Consistent marginals for a spin-(½, ½, ½, 1, ½) Heisenberg branched chain with five sites and two pendant spins per cell

Each cell n ∈ ℤ has spins aₙ, bₙ, cₙ, dₙ and fₙ of lengths ½, ½, ½, 1 and ½ (ħ = 1), and

H = Σₙ [2 (aₙ·bₙ + bₙ·cₙ) + bₙ·fₙ + fₙ·bₙ₊₁ + cₙ·dₙ].

Bound the ground-state energy per cell, e, by requiring a cluster's density matrix to look translation invariant.

Gaps and percentages come from the printed, rounded numbers, unless stated otherwise.

On the consecutive sites f₁, a₂, b₂, c₂, d₂, f₂, a₃ (written f₁…a₃), sharing each term equally among its copies gives

K = 2 (a₂·b₂ + b₂·c₂) + b₂·f₂ + f₁·b₂ + c₂·d₂,

whose translates add up to H. The lowest sectors of K begin at −3.17191 for total spin 0 (9 multiplets), −3.17191 for 1 (19) and −2.999 for 2 (15). So e ≥ −3.17191 (bounds are verified and rounded outwards). Averaged over translations, the true state has the same reduced density matrix (marginal) on f₁a₂ and f₂a₃, and minimizing ⟨K⟩ under that condition raises the bound to −3.16609. To see what matters, each row below requires one more operator to have the same mean on all its copies in the cluster. Each was picked for its gain and simplicity, from up to 13 tried at that step.

operator | copies' means in the previous optimal density matrix | e ≥ | part of the full gain so far
fₙ·aₙ₊₁ | 0.23, −0.15 | −3.16609 | 100%

The multipliers of these conditions add terms that cancel between translates. Rounded, they give the certificate

K′ = 2 a₂·b₂ + 2 b₂·c₂ + b₂·f₂ + f₁·b₂ + c₂·d₂ + 0.25 f₁·a₂ − 0.25 f₂·a₃.

The lowest sectors of K′ begin at −3.050 for total spin 0, −3.166123 for 1 and −3.007 for 2. So e ≥ −3.16613. The last row's −3.16609 uses the multipliers before rounding, in a separate certificate.

On f₁…b₃, equal shares give −3.360, and equal marginals on f₁a₂b₂ and f₂a₃b₃ give −3.163.

operator | copies' means in the previous optimal density matrix | e ≥ | part of the full gain so far | lost if only this row is dropped (from unrounded values)
aₙ·bₙ | −0.40, −0.71 | −3.241 | 60% | 93%
fₙ·bₙ₊₁ | −0.21, −0.44 | −3.17191 | 95% | 38%
fₙ·aₙ₊₁ | 0.226, 0.153 | −3.163 | 100% | 5%

Rounded, the multipliers of these conditions give

K″ = 2 a₂·b₂ + 2 b₂·c₂ + b₂·f₂ + f₁·b₂ + c₂·d₂ + 0.5 f₁·a₂ − 0.5 f₂·a₃.

The cluster also holds b₃, which this operator leaves free but the sectors count. The lowest sectors of K″ begin at −3.171 for total spin ½, −3.171 for 3/2 and −3.024 for 5/2. So e ≥ −3.171. The last row's −3.163 uses the multipliers before rounding, in a separate certificate.

Matrix-product states of bond dimension χ give e ≤ −2.987 (χ = 2), −3.107 (χ = 4), −3.127 (χ = 8), −3.131 (χ = 16) and −3.132 (χ = 32). The best product state found has −2.000, so the correlation energy is about 1.132. The table's three lower bounds impose no condition, equal means for the terms of H, and equal marginals. The gap from the third to −3.132 is given relative to the correlation energy.

best cluster tried of each length | states | no condition | terms of H | marginals | gap | time
f₁…f₂ | 96 | −3.17191 | −3.17191 | −3.17191 | 3.5% | 0.1 s
f₁…a₃ | 192 | −3.17191 | −3.17191 | −3.16609 | 3.0% | 0.1 s
f₁…b₃ | 384 | −3.360 | −3.17191 | −3.163 | 2.7% | 0.2 s
d₁…b₃ | 1152 | −3.360 | −3.17191 | −3.161 | 2.6% | 0.3 s
b₁…a₃ | 2304 | −3.360 | −3.17191 | −3.160 | 2.5% | 1 s
f₁…f₃ | 4608 | −3.156 | −3.154 | −3.147 | 1.3% | 5 s

Hence −3.147 ≤ e ≤ −3.132. The lower bound comes from the marginals on f₁…f₃, by a separate certificate that is not printed. On f₁…f₃, operators outside H close 32% of the gap left at −3.154.

uncertified mean | optimum on 7 spins | on 11 | trial state
aₙ·bₙ | −0.536 | −0.537 | −0.542
bₙ·cₙ | −0.324 | −0.324 | −0.323
bₙ·fₙ | −0.273 | −0.264 | −0.254
fₙ·bₙ₊₁ | −0.275 | −0.264 | −0.253
cₙ·dₙ | −0.898 | −0.896 | −0.894
fₙ·aₙ₊₁ | 0.220 | 0.210 | 0.202

The optimum has entropy 1.58 bits on f₁…a₃ but 1.73 on f₁a₂, a drop that no translation-invariant state can have. On f₁…f₃ the drop is 0.60 bits.

With coefficient g on O = bₙ·fₙ + fₙ·bₙ₊₁ + cₙ·dₙ, equal marginals within f₁…f₃ and freshly optimized trial states with χ ≤ 16 give:

g | e ≥ | e ≤ | product state | gap | ⟨O⟩ at the optimum | in the trial state
0.25 | −2.2236 | −2.2215 | −1.2500 | 0.22% | −0.995 | −0.984
0.5 | −2.4946 | −2.4892 | −1.5000 | 0.55% | −1.167 | −1.152
1 | −3.147 | −3.131 | −2.000 | 1.4% | −1.423 | −1.400
1.5 | −3.902 | −3.873 | −2.500 | 2.1% | −1.583 | −1.556
2 | −4.720 | −4.678 | −3.000 | 2.5% | −1.679 | −1.653